Whole electrons as constraints: HGeAs as the Ge–As bond stretches, (8e, 8o)

The model geometry is linear, with these bond lengths in Å: Ge–As 2.09; Ge–H 1.53. From there Ge–As is set to r = 2.09, 4.2, 5.2 and 6.7 Å, the pieces moving rigidly. At each point H is the Coulomb Hamiltonian of 8 electrons in the 8 active orbitals of a ¹A₁ CASSCF/def2-SVP solution, with 29 inner orbitals (15 a₁, 2 a₂, 6 b₁, 6 b₂) kept full. This finite model is defined by its integrals in double precision, and its lower bounds say nothing about the continuum.

The active orbitals are rotated to diagonalize their Löwdin population on one side of the bond, A (Ge and H), assigned to A if that exceeds ½, and made natural within each side. At 6.7 Å, A has orbitals 1, 2, 3, 4 and 5 of these (C2v labels):
1 (a₁): σ(Ge–H); Ge 4s 49%, H 1s 41%
2 (a₁): σ on Ge; Ge 4p 43%, Ge 4s 42%
3 (b₁): Ge 4pπ
4 (b₂): Ge 4pπ
5 (a₁): σ*(Ge–H); Ge 4p 47%, H 1s 41%
6 (b₁): As 4pπ
7 (b₂): As 4pπ
8 (a₁): As 4pσ

E(r) is H's lowest singlet eigenvalue, in millihartree (mEh) from −4309.653 hartree, and the stretching energy is E(6.7 Å) − E(2.09 Å). Do the density-matrix lower bounds share out fractions of an electron, and what does it buy to forbid that?

Energy bounds are rounded outwards (lower ones down, upper ones up). The gaps and percentages that follow come from the printed numbers.

⟨H⟩ is linear in the one- and two-electron density matrices (the moments), so its minimum under conditions that every state obeys is a lower bound, here certified in interval arithmetic. The minimizing moments are called the optimum. With annihilators a, occupations n = a†a and their total N, ⟨B†B⟩ ≥ 0 for any linear combination B of monomials aa (D), a†a† (Q) or a†a (G). For aaa (T1) or a†aa (T2), the three-electron terms cancel in ⟨B†B + BB†⟩ ≥ 0. The moments are spin-invariant, and obey the sum rules ⟨X(N − 8)⟩ = ⟨XS_z⟩ = 0 for X = 1 or a†a.

A count K, meaning a sum of occupations with integer coefficients, has integer eigenvalues, so ⟨(K − j)(K − j − 1)⟩ ≥ 0 for every whole j. This cut is linear in the moments. It says that if ⟨K⟩ has the fractional part f, then K's variance is at least f(1 − f), where G only asks for 0.

Full CI gives a numerically exact trial state Ψ, and a stretching energy of 134.445 mEh. Each lower bound below is followed by its gap to the trial energy, as a share of that. N_A counts the active electrons on A, and is listed by its mean and variance (rounded and uncertified).
r | E ≤ | N_A in Ψ | E ≥ by DQG | its N_A | E ≥ by DQG+T1+T2 | its N_A
2.09 Å | −0.258 | 4.607, 0.697 | −13.54 (9.9%) | 4.608, 0.636 | −1.250 (0.74%) | 4.608, 0.683
4.2 Å | 132.159 | 5.014, 0.021 | 120.36 (8.8%) | 5.015, 0.035 | 131.749 (0.30%) | 5.013, 0.023
5.2 Å | 133.968 | 5.001, 0.002 | 126.60 (5.5%) | 5.000, 0.004 | 133.882 (0.064%) | 5.001, 0.002
6.7 Å | 134.187 | 5.000, 0.000 | 127.36 (5.1%) | 5.000, 0.001 | 134.120 (0.050%) | 5.000, 0.000
At 6.7 Å neither optimum clearly breaks the cut for N_A, but other counts can still be too sharp.

At 6.7 Å, Ψ has the leading weights |21110111⟩ 0.980, |11111111⟩ 0.010, |01112111⟩ 0.0049, |02111111⟩ 0.0031 (digits are occupations), and the mean occupations 1.97, 1.00, 1.00, 1.00, 0.03, 1.00, 1.00, 1.00. The DQG optimum has 1.96, 1.09, 0.95, 0.95, 0.04, 1.00, 1.00, 1.00. A search over coefficients 0 and ±1 now adds, at first one at a time, cuts that are violated by over 0.001 (n with no arrow counts both spins). Each line describes the optimum under the cuts above it, only the first few are shown, and a sum marked ≈ was taken before rounding. From DQG, each line's cut is the best of up to six tried.

From DQG, where E ≥ 127.36:
K = n₃ + n₄ + n₆ + n₇ − n₁↓ − n₅ has the mean 2.892 and the variance 0.056, below 0.892×0.108 = 0.096 (in Ψ, 2.988 and 0.013). Imposing ⟨(K − 2)(K − 3)⟩ ≥ 0 gains next to nothing.
K = n₁↑ + n₂↑ + n₄ + n₅↑ + n₇ − n₁↓ − n₅↓ − n₆ has the mean 1.502 and the variance 0.212, below 0.502×0.498 = 0.250 (in Ψ, 1.501 and 0.275). Imposing ⟨(K − 1)(K − 2)⟩ ≥ 0 gains next to nothing.

At 4.2 Å, the orbitals are 1 [σ(Ge–H), a₁], 2 [σ on Ge, a₁], 3 [Ge 4pπ, b₁], 4 [Ge 4pπ, b₂], 5 [σ*(Ge–H), a₁], 6 [As 4pπ, b₁], 7 [As 4pπ, b₂] and 8 [As 4pσ, a₁], with the first 5 on A. Ψ has the leading weights |21110111⟩ 0.957, |22110110⟩ 0.015, |11111111⟩ 0.0095, |01112111⟩ 0.0049, and the mean occupations 1.97, 1.02, 1.00, 1.00, 0.03, 1.00, 1.00, 0.98. The DQG optimum has 1.96, 1.17, 0.92, 0.92, 0.04, 1.02, 1.02, 0.94.

From DQG, where E ≥ 120.36:
K = n₃ + n₄ + n₆ + n₇ − n₁↑ − n₂ − n₅ − n₈ has the mean 0.756 and the variance 0.064, below 0.756×0.244 = 0.184 (in Ψ, 0.984 and 0.022). Imposing ⟨K(K − 1)⟩ ≥ 0 gives E ≥ 120.39, with 0.3% of the gap closed.
K = n₃ + n₄ + n₆ + n₇ − n₅↓ has the mean 3.871 and the variance 0.051, below 0.871×0.129 = 0.112 (in Ψ, 3.985 and 0.016). Imposing ⟨(K − 3)(K − 4)⟩ ≥ 0 gives E ≥ 120.50, with 1.2% of the gap closed so far.
K = n₁↑ + n₄ + n₇ − n₆ has the mean 1.904 and the variance 0.061, below 0.904×0.096 = 0.087 (in Ψ, 1.984 and 0.017). Imposing ⟨(K − 1)(K − 2)⟩ ≥ 0 gains next to nothing.
K = n₁↑ + n₃ + n₆ − n₇ has the mean 1.904 and the variance 0.047, below 0.904×0.096 = 0.087 (in Ψ, 1.984 and 0.017). Imposing ⟨(K − 1)(K − 2)⟩ ≥ 0 gains next to nothing.
K = n₁↑ + n₂↑ + n₅↑ − n₁↓ − n₅↓ has the mean 0.583 and the variance 0.227, below 0.583×0.417 = 0.243 (in Ψ, 0.509 and 0.275). Imposing ⟨K(K − 1)⟩ ≥ 0 gives E ≥ 120.72, with 3.1% of the gap closed so far.

The lower bounds after up to 106 such cuts each (at most 12 a round), with the share of each gap that the cut for N_A alone closes, and that all of them close (– if the search found none violated by over 0.001 at the start, or there was no gap):
r | DQG and cuts | N_A alone | all cuts | DQG+T1+T2 and cuts | N_A alone | all cuts
2.09 Å | −13.53 (9.9%) | – | 0.1% | −1.250 (0.74%) | – | –
4.2 Å | 121.10 (8.2%) | – | 6.3% | 131.749 (0.30%) | – | –
5.2 Å | 127.54 (4.8%) | – | 13% | 133.882 (0.064%) | – | –
6.7 Å | 128.44 (4.3%) | – | 16% | 134.120 (0.050%) | – | –

At 6.7 Å, DQG with cuts (13 s, the whole search included) is still looser than DQG+T1+T2 without (3.0 s). In this orbital space the stretching energy is at least 127.36 − (−0.258) = 127.618 mEh by DQG, and at least 134.120 − (−0.258) = 134.378 by DQG+T1+T2.